Raising a lower bound one Pauli string at a time: one N–N σ bond and two lone pairs of hydrazine with its H3–N1–N2–H5 dihedral at 120°

Hydrazine (H₄N₂, SMILES NN, with its heavy atoms numbered from the left), turned about its N1–N2 bond so that the dihedral H3–N1–N2–H5 is 120° (from 81°). Bond lengths in Å: N1–N2 1.43. We keep 6 electrons in 4 localized RHF/cc-pVDZ orbitals, and freeze the other 12. Filled in the mean field: 1 = σ(N1–N2), 2 = sp(N1), 3 = sp(N2). Empty: 4 = σ*(N1–N2).

With 3 up and 3 down electrons there are 16 determinants, which fit in 4 qubits. Qubits 1 and 2 say which orbital has no up electron, as 00, 10, 01 or 11 for orbitals 1 to 4, and qubits 3 and 4 say which has no down electron. In Pauli strings, with rounded coefficients in millihartree and without its constant or any very small terms, H is defined as the average of this sum and its image under the exchange of qubits 1 ↔ 3 and 2 ↔ 4:
−82 X1 + 451 Z1 + 78 X2 + 451 Z2 + 37 X1X2 − 78 X1Z2 + 37 Y1Y2 + 82 Z1X2 − 187 Z1Z2 + 16 X1X3 + 5 X1Z3 + 58 Z1Z3 + 3 X1X4 − 4 X1Z4 + 15 Z1X4 − 101 Z1Z4 + 15 X2X4 − 8 X2Z4 + 58 Z2Z4 + 3 X1X2X3 + 70 X1X2Z3 − 2 X1Z2X3 + 8 X1Z2Z3 − 2 Y1Y2X3 − 68 Y1Y2Z3 + 29 Z1X2X3 + 4 Z1X2Z3 + 6 Z1Z2X3 + 11 Z1Z2Z3 + 11 X1X2X4 − 68 X1X2Z4 − 25 X1Z2X4 − 15 X1Z2Z4 − 7 Y1Y2X4 + 70 Y1Y2Z4 − 2 Z1X2X4 − 5 Z1X2Z4 + 7 Z1Z2X4 + 11 Z1Z2Z4 + 47 X1X2X3X4 + 7 X1X2X3Z4 − 93 Y1Y2X3X4 + 2 X1X2Z3X4 + 2 X1X2Z3Z4 + 15 X1Z2X3Z4 − 11 Y1Y2X3Z4 + 3 X1Z2Z3X4 − 7 X1Z2Z3Z4 + 47 Y1Y2Y3Y4 − 3 Y1Y2Z3X4 + 2 Y1Y2Z3Z4 + 16 Z1X2Z3X4 − 6 Z1X2Z3Z4 + 49 Z1Z2Z3Z4

E₀ is the lowest eigenvalue of this H. Its energy is linear in the moments, the expectation values of Pauli strings. As H is real, we can take the state to be real, so that strings with an odd number of Y's have moment zero. We also average the state over the exchange, so that a string and its image have the same moment. Minimizing ⟨H⟩ over all values of the moments that meet a chosen set of necessary conditions is a semidefinite program, and gives a lower bound (the moment or sum-of-squares hierarchy, or bootstrap).

The conditions that we impose are:
- Box bounds: every moment is within ±1.
- The square O†O has ⟨O†O⟩ ≥ 0 for every real combination O of the operators in a chosen basis, so that their moment matrix ⟨A†B⟩ is positive semidefinite. The basis can hold 1 and any string, times i if it has an odd number of Y's. Products follow from X² = Y² = Z² = 1, XY = iZ, YZ = iX and ZX = iY. A moment enters the program when it first appears in H or in a condition, so a larger basis can bring new unknowns. So we test a candidate on the known part of its matrix, leaving out the operators whose products with it are new moments.

This H is small enough to diagonalize, so we do that first. To make a trial state, we take the main kets of the exact lowest state, and optimize and round their amplitudes. This trial state, which we don't normalize, gives an upper bound. Its kets give the qubits in order, with Z = 1 on 0 and Z = −1 on 1.
ψ = 500|1111⟩ − 51|0000⟩ − 11|1010⟩ − 11|0101⟩ − 6|1000⟩ + 6|0100⟩ − 6|0010⟩ + 6|0001⟩
Its energy is U ≈ −1067.687, and its correlation energy, counted from its first ket, is 21. By the gap we mean U minus the lower bound, and by a gain or loss a rise or fall of the lower bound. We also use E₀ to judge our progress and decide when to stop.

We start with these operators in the basis:
Basis: 1, X1, iY1, Z1, X2, iY2, Z2, X3, iY3, Z3, X4, iY4, Z4
The bound is then −1809.

At each step we look for single operators or small groups that would rule out the current minimizer, and shortlist them, mainly by cheap estimates that use ψ. We try each candidate by solving again, and keep the one that raises the bound most per operator. Those that we show or work through are picked afterwards: the winner, and a sample that favours large gains and violations. Choices are made before rounding, and ties or very near ties are broken arbitrarily. Gains, losses and computed bounds follow from the rounded gaps, so a very small gain or loss shows as zero. Moments, matrix entries, weights and other diagnostics are each rounded from unrounded values, so they can disagree in the last digits, or show as zero when small. Numbers are computed in floating point unless they are called proved. Proved bounds are rounded outwards, and the windows between them come from the printed numbers, as do percentages. By the minimizer we mean the optimal moments, taken near their analytic centre if they aren't unique.

In tables, O combines the new operators, and perhaps some already in the basis, so that its square has a negative average at the minimizer.

Steps 1 and 2, showing only what we keep:
step | gap | add | O | ⟨O†O⟩ | in ψ | gain
1 | 741 | X1X2Z3Z4 | Z3 − Z4 − X1X2Z3Z4 | −3.0 | 1.0 | 156
2 | 585 | Z1Z2Y3Y4 | Z1 + Z1Z2Y3Y4 + 1 | −3.0 | 1.0 | 171

The dual solution is a certificate: it writes ⟨H⟩ as the bound plus nonnegative terms, such as weighted squares. A term's slack is its value in ψ, so the slacks add up to the gap and show where the bound, or ψ, falls short. In a tight certificate, an operator's square can therefore have a large weight only if the operator nearly annihilates ψ. A certificate's split into squares isn't unique, so squares that we quote in different places can come from different splits.

Step 3. The gap is 414. We try 51 candidates, and show 10.
Terms with most slack, taking at most one from each block: 49(1 + ⟨Z1Z2Z3Z4⟩) has 98; the square of X1X2Z3Z4 − 0.98 Z1Z2Y3Y4 + 0.74 Z4 + 0.73 Z2 + … with weight 47 has 76.
(a) The minimizer has ⟨Z1Z2Z3Z4⟩ = −1 (1.00 in ψ), ⟨Z1⟩ = −1.00 and ⟨Z1Z2Z4⟩ = −1. For O = Z3 + Z1Z2Z4 + 1,
⟨O†O⟩ = 3 + 2⟨Z1Z2Z3Z4⟩ + 2⟨Z1⟩ + 2⟨Z1Z2Z4⟩ = 3.00 − 2.00 − 2.00 − 2.00 = −3.00, against 1.1 in ψ.
Adding Z1Z2Z4 would constrain ⟨Z1Z2Z3Z4⟩, ⟨X1Z2Z4⟩ and ⟨Z1X2Z4⟩, whose box-bound terms have slack 98 + 15 + 5 = 118. It gains 120.
(b) For O = Z1 + Z2Z3Z4 + 1,
⟨O†O⟩ = 3 + 2⟨Z1Z2Z3Z4⟩ + 2⟨Z1⟩ + 2⟨Z1Z2Z4⟩ = 3.00 − 2.00 − 2.00 − 2.00 = −3.00, against 1.1 in ψ.
Adding Z2Z3Z4 would constrain ⟨Z1Z2Z3Z4⟩, ⟨X1Z2Z4⟩ and ⟨Z1X2Z4⟩, whose box-bound terms have slack 98 + 15 + 5 = 118. It gains 120.
Gains from other candidates: Y1Y2, Y1Y2Z3 and X1X2Z4 → 140; Z1Z2Z3 → 111; X1X2Z4 → 102; Z2X3Z4 → 58; iX1X2Y3X4 → 105; X1Z2Z3Z4 → 65; iY1X2X3X4 → 105; Z1Z2X3Z4 → 64.
We keep Z1Z2Z4. To see why Z1Z2Z4 and Z4 go together, note that Z1Z2Z4|1111⟩ = Z4|1111⟩. So this ket of ψ is annihilated by Z1Z2Z4 − Z4. Its square averages to 0.005 in ψ, against 1.0 for Z1Z2Z4 alone. The new certificate has Z1Z2Z4 in the square of Z4 − 0.89 Z1Z2Z4 − 0.82 Z3 + 0.25 iY1 + …, with weight 33, and its cross terms with Z1Z2Z4 supply all of the coefficient −15 of ⟨X1Z2Z4⟩ in ⟨H⟩.

Step 4. The gap is 294.2. We try 50 candidates, and show 12.
Terms with most slack: the square of Z1Z2Y3Y4 − X1X2Z3Z4 − 0.84 Z2 + 0.74 Z3 + … with weight 47 has 74; 47(1 + ⟨X1X2X3X4⟩) has 38.
(a) The minimizer has ⟨Z1X2X3⟩ = −1 (0.00 in ψ; coefficient 29 in ⟨H⟩, counting every term with this moment), ⟨X1Z2Z3X4⟩ = −1 (0.00 in ψ; coefficient 3 in ⟨H⟩) and ⟨Z2⟩ = −1.00. For O = X1 + X1Z2 + Z2Z3X4,
⟨O†O⟩ = 3 + 2⟨Z2⟩ + 2⟨X1Z2Z3X4⟩ + 2⟨Z1X2X3⟩ = 3.00 − 2.00 − 2.00 − 2.00 = −3.00, against 1.0 in ψ.
Adding X1Z2 and Z2Z3X4 would bring in the new moment ⟨X1Y2Y4⟩, and constrain ⟨Z1X2X3⟩, ⟨X1Z2X4⟩, ⟨X1Z2Z3⟩, ⟨X1Z2Z3X4⟩ and 2 more, whose box-bound terms have slack 29 + 25 + 8 + 3 + 4 = 69. They gain 68.8, and separately they gain 34.5 and 12.2.
(b) The minimizer has ⟨Y1Y2Y3Y4⟩ = −1 (−0.20 in ψ; coefficient 47 in ⟨H⟩), ⟨X1X2X4⟩ = −1 (−0.02 in ψ; coefficient 11 in ⟨H⟩) and ⟨Z1Z2Z4⟩ = −1.00. For O = Z1Z2Z4 + iX1X2Y3X4 + 0.6 iY3 + 0.6,
⟨O†O⟩ = 2.72 + 2⟨Y1Y2Y3Y4⟩ + 1.2⟨Z1Z2Z4⟩ + 1.2⟨X1X2X4⟩ = 2.72 − 2.00 − 1.20 − 1.20 = −1.68, against 1.1 in ψ.
Adding iX1X2Y3X4 would bring in the new moments ⟨X1Y2Y3X4⟩ and ⟨Y1X2Y3X4⟩, and constrain ⟨X1X2X3X4⟩, ⟨Y1Y2Y3Y4⟩ and ⟨X1X2X4⟩, whose box-bound terms have slack 38 + 38 + 11 = 87. It gains 132.8.
Gains from other candidates: Y1Y2 and iZ1Y2Z3X4 → 77.8; Z1X2 → 34.2; Z1X3 → 36.6; iY1Y2Y4 → 57.8; iY2X3Z4 → 65.7; X1X2Z3X4 → 75.5; iY1X2X3X4 → 100.4; iY1Z2X3Z4 → 15.6; Z1X2X3X4 → 75.5; Z1X2Z3Z4 → 22.3.
We keep iX1X2Y3X4.

Step 5. The gap is 161.4. We try 50 candidates, and show 10.
Terms with most slack: the square of Z1 − 0.97 Z4 + 0.93 Z3 − 0.64 Z2 + … with weight 46 has 29; 29(1 + ⟨Z1X2X3⟩) has 29; 25(1 − ⟨X1Z2X4⟩) has 25.
(a) The minimizer has ⟨Z1X2X3⟩ = −1 (0.00 in ψ; coefficient 29 in ⟨H⟩), ⟨Z1X2Z3⟩ = −1 (0.00 in ψ; coefficient 4 in ⟨H⟩), ⟨Z1X2Z3X4⟩ = −1 (−0.04 in ψ; coefficient 16 in ⟨H⟩) and ⟨X2⟩ = −0.04. For O = Z1Z3X4 + 0.6 iY1 + 0.6 X2 + 0.6,
⟨O†O⟩ = 2.08 + 1.2⟨Z1X2X3⟩ + 1.2⟨Z1X2Z3X4⟩ + 1.2⟨Z1X2Z3⟩ + 0.72⟨X2⟩ = 2.08 − 1.20 − 1.20 − 1.20 − 0.03 = −1.55, against 2.0 in ψ.
Adding Z1Z3X4 would bring in the new moment ⟨Y1X2Y4⟩, and constrain ⟨Z1X2X3⟩, ⟨Z1X2Z3X4⟩, ⟨Z1X2Z3⟩ and ⟨Z1Z2Z3⟩, whose box-bound terms have slack 29 + 15 + 4 + 0 = 48. It gains 44.7.
(b) The minimizer has ⟨X1Z2X4⟩ = 1 (0.00 in ψ; coefficient −25 in ⟨H⟩) and ⟨Z1Z4⟩ = 0.87. For O = Z2 − Z1Z2Z4 − iY2X3Z4,
⟨O†O⟩ = 3 − 2⟨Z1Z4⟩ − 2⟨X1Z2X4⟩ + 2⟨Z1X2X3⟩ = 3.00 − 1.74 − 2.00 − 2.00 = −2.74, against 1.0 in ψ.
Adding iY2X3Z4 would bring in the new moments ⟨X1Y2Y4⟩ and ⟨Y1Z2Y4⟩, and constrain ⟨Z1X2X3⟩, ⟨X1Z2X4⟩ and ⟨Z1X2Z3X4⟩, whose box-bound terms have slack 29 + 25 + 15 = 69. It gains 59.4.
Gains from other candidates: X1X2, iY2X3Z4 and X1X2Y3Y4 → 123.8; X1X3 → 8.9; X1X4 → 49.5; X1Z3X4 → 37.8; iY1Z3X4 → 43.3; Y2Z3Y4 → 56.0; Y1Z2Z3Y4 → 26.7; Z1X2X3Z4 → 57.4.
We keep iY2X3Z4.

Step 6. The gap is 102.0. We try 51 candidates, and show 9.
(a) The minimizer has ⟨X1Z2X3Z4⟩ = −1 (−0.04 in ψ; coefficient 15 in ⟨H⟩), ⟨X1X2X3⟩ = −1 (0.02 in ψ; coefficient 3 in ⟨H⟩), ⟨Z1X2Z3X4⟩ = −0.69 (−0.04 in ψ; coefficient 16 in ⟨H⟩) and ⟨Y1Y2Y3Y4⟩ = −0.43. For O = X1X2 − 0.8 iY2X3Z4 + 0.6 X3 − 0.6 Z1Z2Y3Y4,
⟨O†O⟩ = 2.36 + 1.6⟨X1Z2X3Z4⟩ + 1.2⟨X1X2X3⟩ + 1.2⟨Y1Y2Y3Y4⟩ + 0.96⟨Z1X2Z3X4⟩ = 2.36 − 1.60 − 1.20 − 0.52 − 0.66 = −1.62, against 2.0 in ψ.
Adding X1X2 would constrain ⟨X1Z2X3Z4⟩ and ⟨X1X2X3⟩, whose box-bound terms have slack 14 + 3 = 17. It gains 44.8.
(b) The minimizer has ⟨X1Z2Z3X4⟩ = −1 (0.00 in ψ; coefficient 3 in ⟨H⟩), ⟨Z2⟩ = −0.94 and ⟨Z1X2X3⟩ = −0.25. For O = Z4 + Z1X2X3Z4 + 1.3,
⟨O†O⟩ = 3.69 + 2⟨Z1X2X3⟩ + 2.6⟨Z2⟩ + 2.6⟨X1Z2Z3X4⟩ = 3.69 − 0.50 − 2.44 − 2.60 = −1.85, against 1.1 in ψ.
Adding Z1X2X3Z4 would bring in the new moment ⟨Z1Y2Y3⟩, and constrain ⟨X1Z2Z3⟩ and ⟨X1Z2Z3X4⟩, whose box-bound terms have slack 8 + 3 = 11. It gains 19.8.
Gains from other candidates: X2X3 → 9.2; iY2X3 → 12.8; X1X2Z3 → 40.6; Z1Z2Z3, Z1Z2X3Z4 and Z1Z2Z3X4 → 38.8; iY1Z3X4 → 24.0; iZ1X3Y4 → 38.2; Z1X2Z3Z4 → 13.3.
We keep X1X2. Note that X1X2|1111⟩ = X1X2Z3Z4|1111⟩. So this ket of ψ is annihilated by X1X2 − X1X2Z3Z4. Its square averages to 0.005 in ψ, against 1.0 for X1X2 alone. The new certificate has X1X2 in the square of X1X2 − 0.89 X1X2Z3Z4 − 0.85 Z1Z2Z4 − 0.22 iY2X3Z4 + …, with weight 34, and its cross terms with X1X2 supply all of the coefficient 15 of ⟨X1Z2X3Z4⟩ in ⟨H⟩.

Step 7. The gap is 57.2. We try 51 candidates, and show 8.
Terms with most slack: the square of Z1Z2Z4 − 0.78 Z2 − 0.55 X1X2 + 0.52 Z1Z2Y3Y4 + … with weight 30 has 15; 8.0(1 + ⟨X1Z2Z3⟩) has 8; 7.0(1 − ⟨Y1Y2X4⟩) has 7.
(a) The minimizer has ⟨X1Z2Z3⟩ = −1 (0.00 in ψ; coefficient 8 in ⟨H⟩), ⟨Z1X2Z3⟩ = −1 (0.00 in ψ; coefficient 4 in ⟨H⟩), ⟨Z1⟩ = −0.97, ⟨X1Z2⟩ = −0.01, ⟨Y1Y2⟩ = 0.02 and ⟨Z1X2⟩ = −0.01. For O = X1X2Z3 − 0.6 iY1 − 0.6 iY2 + 0.6 X1X2,
⟨O†O⟩ = 2.08 + 1.2⟨Z1X2Z3⟩ + 1.2⟨X1Z2Z3⟩ + 1.2⟨Z1⟩ + 0.72⟨Y1Y2⟩ + 0.72⟨Z1X2⟩ + 0.72⟨X1Z2⟩ = 2.08 (diagonal) − 3.56 (cross terms) = −1.48, against 0.91 in ψ.
Adding X1X2Z3 would constrain ⟨X1Z2Z3⟩ and ⟨Z1X2Z3⟩, whose box-bound terms have slack 8 + 4 = 12. It gains 24.4.
(b) The minimizer has ⟨X1Z2Z3X4⟩ = −1 (0.00 in ψ; coefficient 3 in ⟨H⟩) and ⟨X2⟩ = −0.03. For O = Z1X3Z4 + 0.7 X2 + 0.7,
⟨O†O⟩ = 1.98 + 1.4⟨X1Z2Z3X4⟩ + 1.4⟨X1Z2Z3⟩ + 0.98⟨X2⟩ = 1.98 − 1.40 − 1.40 − 0.03 = −0.85, against 2.0 in ψ.
Adding Z1X3Z4 would bring in the new moments ⟨Y1X2Y3⟩ and ⟨Y1X2Z3Y4⟩, and constrain ⟨X1Z2Z3⟩, ⟨X1Z2Z3X4⟩, ⟨X1Z2X3⟩ and ⟨Z1Z2Z3⟩, whose box-bound terms have slack 8 + 3 + 2 + 0 = 13. It gains 13.7.
Gains from other candidates: iY2X3 → 15.7; Z2X3 → 10.2; iY1X3Z4 → 12.5; X1X2Y3Y4 → 19.6; X1Z2Z3X4 → 11.5; Z1X2X3Z4 → 20.8.
We keep X1X2Z3. Note that X1X2Z3|1111⟩ = −X1X2Z3Z4|1111⟩. So this ket of ψ is annihilated by X1X2Z3 + X1X2Z3Z4. Its square averages to 0.045 in ψ, against 1.0 for X1X2Z3 alone. The new certificate has X1X2Z3 in the square of X1X2Z3 + 0.84 X1X2Z3Z4 − 0.32 Z1Z2Y3Y4 − 0.29 Z1 + …, with weight 168.

Step 8. The gap is 32.8. We try 51 candidates, and show 10.
Terms with most slack: the square of X1X2Z3 − 0.78 Z1Z2Z4 + 0.74 Z4 + 0.66 Z2 + … with weight 68 has 9; 7.0(1 − ⟨Y1Y2X4⟩) has 7.
(a) The minimizer has ⟨X1Z2Z3X4⟩ = −1 (0.00 in ψ; coefficient 3 in ⟨H⟩) and ⟨Y1Y2Y3Y4⟩ = −0.23. For O = iY2Z3X4 − 0.8 X1X2 + 0.8 Z1Z2Y3Y4,
⟨O†O⟩ = 2.28 + 3.2⟨X1Z2Z3X4⟩ + 1.28⟨Y1Y2Y3Y4⟩ = 2.28 − 3.20 − 0.29 = −1.21, against 2.0 in ψ.
Adding iY2Z3X4 would bring in the new moments ⟨Y1X2Y4⟩ and ⟨Z1Y2Y4⟩, and constrain ⟨X1Z2Z3X4⟩, ⟨X1Z2X3⟩ and ⟨Z1X2X4⟩, whose box-bound terms have slack 3.0 + 1.9 + 1.9 = 6.8. It gains 6.9.
(b) The minimizer has ⟨Y1Y2X3⟩ = 1 (−0.02 in ψ; coefficient −2 in ⟨H⟩), ⟨Y1Y2X4⟩ = 1 (0.02 in ψ; coefficient −7 in ⟨H⟩), ⟨X1X2⟩ = 0.01 and ⟨X1Z2Z4⟩ = 0.01. For O = X1X2Y3Y4 − 0.6 X1 − 0.6 X2 − 0.6 iY2X3Z4,
⟨O†O⟩ = 2.08 − 1.2⟨Y1Y2X4⟩ − 1.2⟨Y1Y2X3⟩ + 1.2⟨X1Z2Z3X4⟩ + 0.72⟨X1X2⟩ − 0.72⟨X1Z2Z4⟩ = 2.08 − 1.20 − 1.20 − 1.20 + 0.01 − 0.01 = −1.52, against 2.1 in ψ.
Adding X1X2Y3Y4 would constrain ⟨Y1Y2X4⟩, ⟨X1Z2Z3X4⟩ and ⟨Y1Y2X3⟩, whose box-bound terms have slack 6.8 + 3.0 + 2.0 = 11.8. It gains 15.3.
Gains from other candidates: Z1X2 and Y1Y2Z3X4 → 15.9; X1Z4 → 9.2; iY2X3 → 12.1; Z1X3Z4 → 5.7; Z2Z3X4 → 11.6; X1Z2Z3Z4 → 5.3; Z1Z2X3Z4 → 5.5; Z1Z2Z3X4 → 13.8.
We keep X1X2Y3Y4. Note that X1X2Y3Y4|1111⟩ = −iX1X2Y3X4|1111⟩. So this ket of ψ is annihilated by X1X2Y3Y4 + iX1X2Y3X4. Its square averages to 0.045 in ψ, against 1.0 for X1X2Y3Y4 alone. The new certificate has X1X2Y3Y4 in the square of X1X2Z3 + 0.87 X1X2Z3Z4 + 0.72 X1X2Y3Y4 + 0.55 iX1X2Y3X4 − 0.95 + …, with weight 32.

If a square averages to −v at the minimizer, forcing it up to zero should raise the bound by about kv²/2, where k is its stiffness. A new operator often gains more than that, since it allows other squares too. One extra solve gives the stiffness of every square: 1/k = gᵀ(∇²Φ)⁻¹g, where g is the gradient of that average with respect to the independent moments, and Φ = −μ Σ log det is the interior-point solver's barrier, summed over the blocks and scalar inequalities, at the central path's point with μ = gap/200. These estimates can be a poor guide, so we leave them out at steps where box bounds account for much of the gap.

Step 9. The gap is 17.54. We try 50 candidates, and show 10.
Terms with most slack: the square of X1X2Z3 + 0.72 X1X2Z3Z4 − 0.65 Z1Z2Z4 + 0.56 Z2 + … with weight 90 has 7.4; 2.0(1 − ⟨X1Z2X3⟩) has 1.9; 2.0(1 − ⟨Z1X2X4⟩) has 1.9.
(a) The minimizer has ⟨X1Z2X3⟩ = 1 (0.05 in ψ; coefficient −2 in ⟨H⟩), ⟨Z2⟩ = −0.96 and ⟨X1Z2X3Z4⟩ = 0.11. For O = iY2X3 + 0.7 X1X2 + 0.7 iY2X3Z4,
⟨O†O⟩ = 1.98 − 1.4⟨X1Z2X3⟩ + 1.4⟨Z2⟩ − 0.98⟨X1Z2X3Z4⟩ = 1.98 − 1.40 − 1.34 − 0.11 = −0.87, against 0.58 in ψ.
Adding iY2X3 would give the enlarged matrix the lowest eigenvalue −0.71, whose eigenvector's square has stiffness 74, which suggests a gain of 19, except that a gain can't exceed the gap. It gains 7.29.
(b) The minimizer has ⟨Z1X2X4⟩ = 1 (0.05 in ψ; coefficient −2 in ⟨H⟩). For O = Z2 − X2Z3X4 + 1.4,
⟨O†O⟩ = 3.96 + 2.8⟨Z2⟩ − 2.8⟨Z1X2X4⟩ = 3.96 − 2.69 − 2.80 = −1.53, against 1.1 in ψ.
Adding X2Z3X4 would bring in the new moment ⟨Z1Y2Z3Y4⟩, and give eigenvalue −0.67 and stiffness 68, so we expect 15. It gains 9.47.
Gains from other candidates: X1X3 → 6.46; iX2Y3, Y2Y3 and iX1Y2Z3Z4 → 10.66; Y2Y3 → 7.26; X2X4 → 3.67; Z3X4 → 5.11; iX2Z3Y4 → 4.12; iY2Z3X4 → 4.12; X1Z2X3Z4 → 2.95.
We keep X2Z3X4.

Step 10. The gap is 8.07. We try 50 candidates, and show 8.
(a) The minimizer has ⟨X1Z2X3⟩ = 0.29 (0.05 in ψ; coefficient −2 in ⟨H⟩) and ⟨Z1Z2⟩ = 0.981. For O = X1 − X1Z3Z4 + 0.3 iY3,
⟨O†O⟩ = 2.09 − 2⟨Z1Z2⟩ − 0.6⟨X1Z2X3⟩ = 2.090 − 1.962 − 0.174 = −0.046, against 0.066 in ψ.
Adding X1Z3Z4 would bring in the new moment ⟨X1Y2Y3⟩, and give eigenvalue −0.079 and stiffness 640, so we expect 2.0. It gains 2.94.
(b) The minimizer has ⟨Z1⟩ = −0.962 and ⟨X1X2X3X4⟩ = −0.23. For O = Z3 − 0.3 X1X3Z4 + 0.2 iX1X2Y3X4 + 1,
⟨O†O⟩ = 2.13 + 0.4⟨X1X2X3X4⟩ + 2⟨Z1⟩ − 0.6⟨X1Z2X3⟩ = 2.130 − 0.092 − 1.924 − 0.174 = −0.060, against 0.066 in ψ.
Adding X1X3Z4 would give eigenvalue −0.088 and stiffness 620, so we expect 2.4. It gains 4.26.
Gains from other candidates: Z1X3 and Y1Y2Z3X4 → 3.79; iY2X3 → 2.19; iY2X4 → 3.02; X2X3Z4 → 3.13; X1X2Z3X4 → 2.82; iZ1X2Y3X4 → 1.94.
We keep X1X3Z4.

Step 11. The gap is 3.81. We try 51 candidates, and show 10.
The off-diagonal moments that lower the minimizer's energy most, relative to ψ, are ⟨Z1X2X3⟩ = −0.08 (0.00 in ψ; coefficient 29 in ⟨H⟩), ⟨X1Z2⟩ = 0.022 (0.003 in ψ; coefficient −78 in ⟨H⟩) and ⟨Z1X2⟩ = −0.017 (−0.003 in ψ; coefficient 82 in ⟨H⟩).
add | lowest eigenvector of the enlarged matrix | eigenvalue −v | eigenvector's square in ψ | k | kv²/2 | gain
Y1Y3 | 0.5 Y1Y3 − 0.5 X1X3Z4 + 0.5 X1X2Z3 + 0.3 X1X2 + … | −0.078 | 0.0009 | 350 | 1.1 | 1.57
iY1X4, iX1Z3Y4 | 0.6 iX1Z3Y4 + 0.5 iY1X4 + 0.3 Z4 + 0.3 iX1X2Y3X4 + … | −0.067 | 0.0024 | 870 | 2.0 | 1.69
iY2X4 | 0.5 X2Z3X4 + 0.5 iY2X4 − 0.4 X1X2Z3Z4 + 0.3 X1X2 + … | −0.061 | 0.0034 | 880 | 1.6 | 1.85
X1Y2Y3, Y1Y2X3Z4 | 0.7 X1Y2Y3 + 0.7 Y1Y2X3Z4 + 0.2 X1X2Z3 + 0.1 X1X2Z3Z4 + … | −0.029 | 0.0034 | 3900 | 1.6 | 1.27
X1Z2X3 | 0.5 X1Z2X3 − 0.5 X1X3Z4 + 0.4 X1X2Z3 − 0.3 Z4 + … | −0.024 | 0.0064 | 220 | 0.06 | 0.17
Y1X2Y3, X1X2X3Z4 | 0.6 X1X2X3Z4 − 0.6 Y1X2Y3 + 0.3 iX1X2Y3X4 + 0.3 X1X2Y3Y4 + … | −0.039 | 0.0044 | 2400 | 1.8 | 1.37
iZ1Y2X3 | 0.5 iY2X3Z4 − 0.5 Z2 − 0.5 iZ1Y2X3 + 0.5 Z1Z2Z4 + … | −0.10 | 0.003 | 190 | 1.0 | 0.98
iX2Y3Z4 | 0.5 iY2X3Z4 − 0.5 iX2Y3Z4 − 0.4 X1X2Y3Y4 − 0.4 iX1X2Y3X4 + … | −0.048 | 0.0055 | 150 | 0.17 | 0.39
Z2Z3X4 | 0.5 Z2Z3X4 + 0.5 X1X2Z3Z4 − 0.4 X4 + 0.3 X1X2Z3 + … | −0.073 | 0.0060 | 39 | 0.10 | 0.86
Y1Y2X3X4 | 0.8 iX1X2Y3X4 + 0.6 Y1Y2X3X4 + 0.2 X1X2Y3Y4 − 0.1 + … | −0.030 | 0.0027 | 3800 | 1.7 | 0.81
We keep iY2X4. Note that iY2X4|1111⟩ = −X2Z3X4|1111⟩. So this ket of ψ is annihilated by iY2X4 + X2Z3X4. Its square averages to 0.005 in ψ, against 1.0 for iY2X4 alone. The new certificate has iY2X4 in the square of X1X2 − 0.97 X1X2Z3Z4 + 0.64 Z1 + 0.56 X2Z3X4 + 0.53 iY2X4 + …, with weight 21, and its cross terms with iY2X4 supply −23 of the coefficient −25 of ⟨X1Z2X4⟩ in ⟨H⟩.

Step 12. The gap is 1.964. We try 50 candidates, and show 9.
Off the diagonal, the energy is lowered most by ⟨X1Z2⟩ = 0.023 (0.003 in ψ; coefficient −78 in ⟨H⟩), ⟨Y1Y2X3X4⟩ = 0.214 (0.203 in ψ; coefficient −93 in ⟨H⟩), ⟨Y1Y2Z3⟩ = 0.013 (0.000 in ψ; coefficient −68 in ⟨H⟩) and ⟨Z1X2⟩ = −0.013 (−0.003 in ψ; coefficient 82 in ⟨H⟩).
add | eigenvector | −v | in ψ | k | kv²/2 | gain
iX1Y2 | 0.6 iX1Y2 + 0.5 iY4 − 0.5 X4 − 0.2 X1X2 + … | −0.062 | 0.012 | 33 | 0.063 | 0.552
iY1X2 | 0.6 iY1X2 − 0.6 X1X2Z3Z4 + 0.2 X1X2Y3Y4 + 0.2 iX1X2Y3X4 + … | −0.034 | 0.0012 | 1200 | 0.69 | 0.915
Z1Z3 | 0.7 Z1Z3 + 0.4 Z4 + 0.4 Z2 + 0.3 + … | −0.042 | 0.0002 | 2000 | 1.8 | 0.672
Y2Y4 | 0.6 Y2Y4 + 0.4 X3 + 0.3 X1 − 0.3 iY3 + … | −0.085 | 0.011 | 19 | 0.069 | 0.146
Z1Z2Z3 | 0.6 Z1Z2Z3 + 0.2 Z4 − 0.2 Z1Z2Z4 + 0.6 + … | −0.033 | 0.0015 | 2100 | 1.1 | 0.882
iY1X2Z4 | 0.6 iY1X2Z4 − 0.6 X1X2Z3 − 0.2 iX1X2Y3X4 − 0.2 X1X2Y3Y4 + … | −0.031 | 0.0033 | 2500 | 1.2 | 0.959
iZ1Y2X4 | 0.7 iZ1Y2X4 − 0.6 X2Z3X4 − 0.2 X1X2 − 0.2 X1X2Z3 + … | −0.031 | 0.0018 | 1700 | 0.82 | 0.467
X1Y3Y4 | 0.5 X2 − 0.5 iY2 − 0.3 Z3 − 0.1 X1Y3Y4 + … | −0.015 | 0.0029 | 8900 | 1.0 | 0.971
iZ2Y3Z4 | 0.6 iZ2Y3Z4 − 0.4 iX1X2Y3X4 − 0.4 X1X2Y3Y4 − 0.4 iY3 + … | −0.082 | 0.0050 | 17 | 0.057 | 0.069
We keep X1Y3Y4.

Step 13. The gap is 0.993. We try 50 candidates, and show 10.
Terms with most slack: the square of Z1 − 0.91 Z2 + 0.78 Z4 + 1.77 + … with weight 32 has 0.37; 11(1 + ⟨Z1Z2Z3⟩) has 0.24.
Off the diagonal, the energy is lowered most by ⟨X1Z2⟩ = 0.015 (0.003 in ψ; coefficient −78 in ⟨H⟩), ⟨X2⟩ = −0.011 (−0.003 in ψ; coefficient 78 in ⟨H⟩) and ⟨Y1Y2X3X4⟩ = 0.208 (0.203 in ψ; coefficient −93 in ⟨H⟩).
add | eigenvector | −v | in ψ | k | kv²/2 | gain
iY1X2 | 0.7 X1X2Z3Z4 − 0.7 iY1X2 − 0.2 Z1Z2Y3Y4 + 0.09 X1X2 + … | −0.023 | 0.0011 | 8700 | 2.3 | 0.684
Z1X2, X2Z3Z4 | 0.7 Z1X2 + 0.6 X2Z3Z4 + 0.1 X1X2Z3Z4 − 0.1 X1Y3Y4 + … | −0.026 | 0.0006 | 6100 | 2.1 | 0.637
Z1Z2 | 0.7 Z1Z2 + 0.6 Z3 + 0.2 Z1Z2Z4 − 0.1 iY1 + … | −0.027 | 0.0008 | 5200 | 1.9 | 0.609
Z1Z4 | 0.7 Z1Z4 + 0.7 Z3 + 0.2 Z1Z2Z4 + 0.1 + … | −0.025 | 0.0006 | 7600 | 2.4 | 0.645
Z2Z3, iY1X2X4, iX1X2Z3Y4 | 0.5 Z2Z3 + 0.5 Z1Z2Z4 − 0.5 iY1X2X4 − 0.5 iX1X2Z3Y4 + … | −0.10 | <0.001 | 8.0 | 0.040 | 0.749
Y2Y4 | 0.6 Y2Y4 + 0.3 X3 − 0.3 iY3 + 0.3 X1 + … | −0.068 | 0.010 | 11 | 0.025 | 0.070
iY1X2Z4 | 0.7 iY1X2Z4 − 0.6 X1X2Z3 + 0.2 iY3 − 0.2 X3 + … | −0.029 | 0.0041 | 760 | 0.32 | 0.578
Z1Z3Z4 | 0.7 Z1Z3Z4 + 0.1 Z2 − 0.1 X1X2Y3Y4 + 0.7 + … | −0.025 | 0.0001 | 7700 | 2.4 | 0.412
X2X3X4 | 0.5 X1 − 0.5 iY1 − 0.3 X2Z3X4 + 0.1 X2X3X4 + … | −0.010 | 0.0010 | 5600 | 0.28 | 0.436
iZ2Y3Z4 | 0.6 iZ2Y3Z4 − 0.4 iX1X2Y3X4 − 0.4 X1X2Y3Y4 − 0.3 iY3 + … | −0.069 | 0.0040 | 11 | 0.026 | 0.055
We keep iY1X2. The new certificate has iY1X2 in the square of X1X2 − 0.86 iY1X2 − 0.4 X2 − 0.34 X1X2Y3Y4 + …, with weight 75, and its cross terms with iY1X2 supply −45 of the coefficient −68 of ⟨Y1Y2Z3⟩ in ⟨H⟩.

Steps 14 and 15, showing only what we keep:
step | gap | add | O | ⟨O†O⟩ | in ψ | gain
14 | 0.309 | iY1Z3 | X1 + iY1Z3 − 0.9 Z1Z2Z4 + 0.83 Z4 − 0.6 X2Z3X4 − 0.56 iY2X4 | −0.016 | 0.0055 | 0.215
15 | 0.094 | Z1Y3Y4 | (no short one found with round coefficients and a sizeable violation) | – | – | 0.047

With 15 operators added, the bound is −1067.734 and the gap is 0.047. We stop here, because little is left to gain in this way.

Putting every allowed operator into the basis would leave a gap of 0.029.

To see which of the first 14 choices still matter, we take each out of the final basis in turn:
operators | gain when added | loss if removed now
X1X2Z3Z4 | 156 | 6.88
Z1Z2Y3Y4 | 171 | 0.064
Z1Z2Z4 | 120 | 98.9
iX1X2Y3X4 | 132.8 | 38.9
iY2X3Z4 | 59.4 | 0.134
X1X2 | 44.8 | 2.856
X1X2Z3 | 24.4 | 0.846
X1X2Y3Y4 | 15.3 | 0.162
X2Z3X4 | 9.47 | 1.712
X1X3Z4 | 4.26 | 1.046
iY2X4 | 1.85 | 1.092
X1Y3Y4 | 0.971 | 0.234
iY1X2 | 0.684 | 0.362
iY1Z3 | 0.215 | 0.133

A cheaper search takes the candidate with the highest score per operator at each step, without trying the others. Let −v be the lowest eigenvalue that the candidate's block would have at the minimizer, and s the average in ψ of that eigenvector's square. From the same start, each score picks up to 13 operators, and stops sooner if it finds no candidate that fits. These are its picks, and the gap after each:
By the violation v: X1X2X3X4 → 678; Z1X2Z3Z4 → 612; Z1Z2Z3Z4 → 558; Y1Y2X3X4 → 435; Z2Z4 → 374; X1Z2Z3 → 216.0; X1Z2Z4 → 41.7; Z1X2Z3 → 10.33; Z1X4 → 6.75; Y2Y4 → 2.167; Z1Z2X3 → 1.639; iZ1Y2X4 → 1.229; iY2Y3Y4 → 0.530.
By the relative violation v/(v + s): Z1X2 → 701; iY1Z3Z4 → 691; iY2Z4 → 553; iY1Z2Z4 → 538; iY1Z2Z3 → 530; iZ1Y2 → 392; X2Z3 → 385; Z1Z3 → 378; Z1Z4 → 372; Z1X3 → 358; iZ1Y3Z4 → 354; Z1X2Z4 → 329; iY1Z3 → 327.
By their product v²/(v + s): X1X2X3X4 → 678; Z1Z2Z3Z4 → 595; Z1Z2Z4 → 496; X1X2Y3Y4 → 396; Y1Y2Z3Z4 → 201.6; Z1Z2Z3 → 121.7; Z1X2X3Z4 → 67.7; iY2Z3X4 → 54.7; iY2X4 → 33.3; Y1Y2 → 5.49; iZ1Y2X3 → 1.839; X1X2 → 1.564; Z2Z3X4 → 1.094.
The search above left 0.309 after 13 operators.

The sum-of-squares certificate for the conditions that we chose, rounded to rational numbers and verified in exact arithmetic, proves E₀ ≥ −1067.734. These are some of its main squares:
weight | operator | slack
102 | Z4 − 0.38 Z1Z2Z4 + 0.3 Z2 + 0.8 + … | 0.007
81 | iX1X2Y3X4 + 0.94 X1X2Y3Y4 + 0.57 iY1X2 − 0.33 Z1Y3Y4 + … | 0.008
68 | Z1 + 0.59 Z3 − 0.53 Z2 + 1.09 + … | 0.009
62 | X1X2 − 0.82 iY1X2 − 0.39 Z1Z2Y3Y4 − 0.35 X2 + … | 0.008
31 | Z2 + 0.45 X2 − 0.43 iY2 + 1.07 + … | 0.005
20 | Z1Z2Z4 + 0.6 Z3 − 0.32 X1X2Y3Y4 + 1.64 + … | 0.007

With the trial state, we have proved −1067.734 ≤ E₀ ≤ −1067.686, a window of 0.048, or 0.23% of ψ's correlation energy. Our earlier diagonalization gave E₀ ≈ −1067.716, so the lower bound is off by 0.018 and the upper by 0.030.